Bose–Hubbard model on the nbo net at fixed chemical potential: moment bootstrap

Each site of the infinite nbo net (the face and edge centres of a cubic lattice, with square-planar bonds) holds any number of bosons, n = b†b. A site has 4 neighbours.
H = −Σ_⟨ij⟩ (b_i†b_j + h.c.) + 10 Σ n_i(n_i − 1) − 8 Σ n_i.
Bound e, the lowest energy per site over all particle numbers.

Bounds and proved ranges are rounded outwards (lower ends down, upper ends up). Gaps come from the rounded bounds.

For a first lower bound, dropping (b_i − b_j)†(b_i − b_j) ≥ 0 from every bond leaves 10n(n − 1) − 12n on each site. For n = 0, 1, 2, … this convex function starts 0, −12, −4, 24, so e ≥ −12.

Trial states give the upper bounds −8.067 from a mean-field product with ⟨n⟩ = 1.00 and |⟨b⟩| = 0.47; −8.171 from a product of clusters of 4 sites. A pair gas starts from n = 1 everywhere, with energy −8. Exciting a bond to the normalized first-order correction to its two sites costs Δ = 20, with matrix element τ = 2. Let ψ be the square root of a distribution that excites disjoint bonds with weight y² each, y = 0.094. As ψ ≥ 0 and no off-diagonal element of H is positive, other hops can be dropped, and a bond that is excited with probability w adds at most w(Δ − 2τ/y). The monomer–dimer recursion gives w ≥ 0.008326. With 2 bonds per site that adds at most −0.375, so e ≤ −8.375.

The bootstrap works with the moments of a large periodic lattice's ground state, which stays a ground state when averaged over the space group, complex conjugation and the global phase. Let 1 be a neighbour of site 0, and average over the choices. Then
e = −8⟨n⟩ + 10⟨b†²b²⟩ − 4⟨b₀†b₁⟩.
Minimizing this under constraints that the ground state obeys gives a lower bound. For any operators O, the matrix ⟨O†O′⟩ is positive (positivity), and ⟨[H, O]⟩ = 0 (stationarity). As no O can lower the energy, the matrix G(O, O′) = ½⟨O†[H, O′] + O′†[H, O]⟩ is positive too (stability). For example,
G(b, b) = 8⟨n⟩ − 20⟨b†²b²⟩ + 4⟨b₀†b₁⟩
G(b†, b†) = −8 + 32⟨n⟩ + 20⟨b†²b²⟩ − 4⟨b₀†b₁⟩
G(n, n) = 4⟨b₀†b₁⟩
G(b², b²) = −4⟨b†²b²⟩ − 40⟨b†³b³⟩ + 8⟨b₀†²b₀b₁⟩
G(b†b², b†b²) = −12⟨b†²b²⟩ − 52⟨b†³b³⟩ − 20⟨b†⁴b⁴⟩ + 8⟨b₀†²b₀b₁⟩ + 4⟨b₀†³b₀²b₁⟩
G(b†², b†²) = 8 + 256⟨n⟩ + 244⟨b†²b²⟩ + 40⟨b†³b³⟩ − 16⟨b₀†b₁⟩ − 8⟨b₀†²b₀b₁⟩
G(b, b†b²) = −12⟨b†²b²⟩ − 20⟨b†³b³⟩ + 4⟨b₀†²b₀b₁⟩

The first rung is positivity for the operators 1, b₀², b₀³, and b, b† and n on site 0 and its 4 neighbours. Later rungs add stationarity and stability, which grow with the moments in use, and these groups of operators with their adjoints (not counting any that the first rung has):
hops (8 operators): b_i†b_j, n_j on bonds at site 0
far (24 operators): b within two steps
two-step (36 operators): b_i†b_k for two-step paths that contain site 0
cubics (42 operators): b_i, n_i b_i, n_i b_j, b_i†b_j² on the hops' bonds
pairs (17 operators): b_i², b_i b_j there
quartics (25 operators): b_i†²b_i², b_i†²b_i b_j, n_i n_j there
integers: ⟨O†(n₀ − m)(n₀ − m − 1)O′⟩ is positive, for m = 0…3 and O of degree 2 or less
Each dual certificate is checked in interval arithmetic. Its residual is controlled by a priori bounds ⟨b†ᵏbᵏ⟩ ≤ 1.6, 0.97, 0.32, 0.17, … for k = 1, 2, …, which follow from G(bᵏ, bᵏ) ≥ 0.

Each row keeps the earlier constraints. Where there was a choice, the first column shows the gap that each candidate would leave, and the best was taken. Gaps to −8.375 are relative to the size of the best trial state's retained hopping energy, which is 0.709.
gap if added | added | moments | largest matrix | e ≥ | gap | seconds (other candidates excluded)
– | first rung | 9 | 6 | −12.101 | 526% | 0.02
– | stationarity and stability | 15 | 6 | −12.101 | 526% | 0.01
hops 92%, far 526%, two-step 304%, cubics 100%, pairs 526%, quartics 429%, integers 511% | hops | 52 | 14 | −9.028 | 92% | 0.03
far 92%, two-step 56%, cubics 61%, pairs 86%, quartics 52%, integers 92% | quartics | 125 | 39 | −8.747 | 52% | 0.08
far 52%, two-step 41%, cubics 46%, pairs 50%, integers 47% | two-step | 268 | 75 | −8.663 | 41% | 0.2
far 39%, cubics 31%, pairs 35%, integers 34% | cubics | 392 | 75 | −8.592 | 31% | 0.8
far 24%, pairs 29%, integers 29% | far | 487 | 75 | −8.548 | 24% | 1
pairs 23%, integers 23% | integers | 499 | 75 | −8.536 | 23% | 1
– | pairs | 499 | 75 | −8.535 | 23% | 1
The last rung has 55 stationarity equations. Its gap is 72% without stability, 44%* without quartics, 32% without cubics, 30% without hops, 29% without far, 27% without two-step and still 23% without any one of integers, stationarity or pairs. An asterisk means that the solver stalled short of the optimum, and the entry is the best that was certified with those constraints or some of them.

Some optimal moments of the first and last rungs follow. They are uncertified, and quantities at an optimum use their unrounded values. Extremizing a moment on the last rung, with the energy held below the best trial state's, proves a range for it. A dash marks a first-rung moment that isn't in e.
moment | first rung | last rung | proved range
⟨n⟩ | 1.100 | 1.000 | 0.954 to 1.045
⟨b†²b²⟩ | 0.11 | 0.08 | 0.03 to 0.15
⟨b₀†b₁⟩ | 1.10 | 0.34 | 0.17 to 0.44
⟨n₀n₁⟩ | – | 0.98 | 0.88 to 1.08
⟨b†³b³⟩ | – | 0.0014 | 0.0000003 to 0.0040
At the last optimum, G(b, b†b²)² ≤ G(b, b) G(b†b², b†b²) reads 0.273² ≤ 7.70 × 0.457. The bounds leave open whether the density is exactly 1. In all, −8.535 ≤ e ≤ −8.375. Fitted to the last rung's moments, the operator A ≈ b₀ + 9.11n₀b₀ − 0.95 Σ_j b_j − 0.016n₀ Σ_j b_j − 0.55 Σ_j n_j b_j has ⟨A†A⟩ = 0.033 before rounding, against 1.0 for its first term alone, so its square is a nearly tight constraint.

With stationarity, stability, hops, quartics and two-step added, at other chemical potentials:
coefficient of Σ n | e ≥ | trial state's e | ⟨n⟩
2 | −0.49 | −0.34 | 0.18 to 0.54
−3 | −3.89 | −3.43 | 0.62 to 1.02
−13 | −13.87 | −13.43 | 0.95 to 1.38
−18 | −20.51 | −19.92 | 1.21 to 1.73